Bounds on the spin states of a square-planar d³ complex

The cluster has seven orbitals and seven electrons, with model parameters in eV:
- ion A: orbitals xz, yz, xy, z² and x²−y² at ε = −9.8, with x²−y² raised by 0.5; U = 6, J = 0.8
- ligand L: orbitals z² and x²−y² at ε = 0; no interaction
Each atom has Σ εᵢnᵢ + U Σ nᵢ↑nᵢ↓, plus Kanamori's (U − 5J/2)nᵢnⱼ − 2J Sᵢ·Sⱼ + J(c†ᵢ↑c†ᵢ↓cⱼ↓cⱼ↑ + h.c.) for each pair of its orbitals. The hopping −t Σσ (c†ᵢσ cⱼσ + h.c.) has t = 1.5 for A(z²)–L(z²); t = 2.55 for A(x²−y²)–L(x²−y²). Ligand orbitals are named after the d orbitals whose symmetry they share.

E(S) is this finite model's lowest energy with total spin S, measured from −18.6 eV, the rounded minimum without hopping. Which spin is lowest, and how much of the Hilbert space does a proof need?

Bounds are rounded outwards (lower ones down, upper ones up, after a tiny safety margin that can shift even round values). Differences and percentages come from the printed numbers.

Write n(s) for an atom with n electrons and spin s. The atomic multiplets used below are
- A: 3(3/2) at −18.6; 3(1/2) at −16.2; 4(2) at −17.6 and −17.1; 4(1) at −14.4, −13.9 and −13.836; 4(0) at −12.8 and −12.3; 5(5/2) at −12.5; 5(3/2) at −8.5; 5(1/2) at −6.243 and −4.357
- L: 0 for any filling

Sort the states of spin S into classes by the multiplet on each atom. If a state's parts have lengths xₖ, then ⟨H⟩ ≥ Σ fₖxₖ² − 2Σ τₖₗxₖxₗ, where fₖ is class k's atomic energy and τₖₗ, for l < k, is the norm of the hopping between two classes. So this comparison matrix's lowest eigenvalue bounds E(S) from below. H also conserves the parity of the electron count in each of {A(z²), L(z²)}, {A(x²−y²), L(x²−y²)}, A(xz), A(yz) and A(xy), so each parity sector can have its own matrix, and E(S) is at least the least of their bounds. Numerically a lowest state lies in (even, even, odd, even, even) for S = 1/2 and (even, even, odd, odd, odd) for S = 3/2 and 5/2. There the matrix has 36 classes for S = 1/2, 16 classes for S = 3/2 and seven classes for S = 5/2, of which the table lists the main ones.

class | A L | f | τ to earlier rows, S = 1/2 | τ to earlier rows, S = 3/2 | τ to earlier rows, S = 5/2 | x² at the bound, S = 3/2 | true weight
1 | 3(3/2) 4(0) | 0 | no such state | – | no such state | 0.378 | 0.448
2 | 4(2) 3(1/2) | 1 | no such state | 1.68 to 1 | – | 0.178 | 0.159
3 | 4(2) 3(1/2) | 1.5 | no such state | 2.85 to 1 | – | 0.224 | 0.236
4 | 3(1/2) 4(0) | 2.4 | – | no such state | no such state | – | –
5 | 4(1) 3(1/2) | 4.2 | 1.84 to 4 | 1.30 to 1 | no such state | 0.038 | 0.024
6 | 4(1) 3(1/2) | 4.7 | 3.12 to 4 | 2.21 to 1 | no such state | 0.054 | 0.050
7 | 4(1) 3(1/2) | 4.764 | 0.782 to 4 | no such state | no such state | – | –
8 | 4(0) 3(1/2) | 5.8 | 1.06 to 4 | no such state | no such state | – | –
9 | 5(5/2) 2(0) | 6.1 | no such state | no such state | 1.80 to 2, 1.06 to 3 | – | –
10 | 5(5/2) 2(1) | 6.1 | no such state | 2.79 to 2, 1.64 to 3 | 2.13 to 2, 1.25 to 3 | 0.042 | 0.041
11 | 4(0) 3(1/2) | 6.3 | 1.80 to 4 | no such state | no such state | – | –
12 | 5(3/2) 2(1) | 10.1 | 2.94 to 5, 1.73 to 6 | 1.40 to 2, 0.822 to 3, 2.33 to 5, 1.37 to 6 | 2.28 to 2, 1.34 to 3 | 0.018 | 0.007
13 | 5(1/2) 2(0) | 12.357 | 1.61 to 5, 1.51 to 6, 1.18 to 7, 0.928 to 8, 0.874 to 11 | no such state | no such state | – | –
14 | 5(1/2) 2(0) | 14.243 | 0.891 to 5, 2.73 to 6, 0.507 to 7, 0.514 to 8, 1.58 to 11 | no such state | no such state | – | –
the rest | … | … | … | … | … | 0.068 | 0.035

With their entries unrounded, the whole matrices' lowest eigenvalues are at least −2.459, −4.598 and −1.175. Next, keep all states below a cut in f. Alone they give an upper bound. Keeping their coupling to the rest, whose own block is replaced by floors from its comparison matrix, gives a lower bound. For S = 3/2 the cuts keep 10, 20, 90, 127 and 277 of 392 states. The last row is a verified diagonalization, and the others took 3.6 s in all.

method | E(1/2) | E(3/2) | E(5/2)
classes by charge alone | ≥ −2.039 | ≥ −5.000 | ≥ −1.006
classes by multiplet | ≥ −4.734 | ≥ −5.982 | ≥ −2.169
classes by multiplet and parity | ≥ −2.459 | ≥ −4.598 | ≥ −1.175
cut at 1 eV | ≥ −2.459 | [−4.598, 0.001] | ≥ −1.175
cut at 3 eV | [−2.459, 2.401] | [−4.598, −2.697] | [−1.044, 1.001]
cut at 6 eV | [−2.459, −0.417] | [−4.382, −3.227] | [−1.044, 1.001]
cut at 10 eV | [−1.729, −0.720] | [−4.172, −3.645] | [−0.767, −0.241]
cut at 16 eV | [−1.563, −1.471] | [−4.119, −4.037] | [−0.754, −0.642]
all states | [−1.5324, −1.5323] | [−4.1057, −4.1056] | [−0.7533, −0.7532]

For S = 3/2 the multiplet bound in the sector shown misses the last row's upper end by 0.4924 eV, or 12% of |E(3/2)|, which measures the gain from hopping. Making the true state's couplings between classes all negative changes nothing, so the slack comes from its parts not attaining the norms and floors. Finer classes needn't help: for S = 1/2, 3/2 and 5/2, splitting the charge classes by multiplet lowers the bound. The ground state is a quartet, as the same diagonalization puts the spins not shown at or above 6.09 eV, and the doublet is 2573.2 to 2573.4 meV higher. Given its upper bound, the rows down to classes by charge alone already exclude the other spins shown.

With every hopping scaled, the bound by multiplet and parity and a numerical eigenvector give these brackets.

factor | E(1/2) | E(3/2) | E(5/2) | width/|E(3/2)|
0.25 | [1.952, 1.991] | [−0.506, −0.492] | [0.8608, 0.8707] | 2.8%
0.5 | [0.845, 1.042] | [−1.598, −1.505] | [0.414, 0.504] | 6.2%
1.5 | [−6.595, −4.551] | [−8.247, −7.117] | [−3.272, −2.441] | 16%
2 | [−11.178, −7.822] | [−12.277, −10.374] | [−5.637, −4.377] | 18%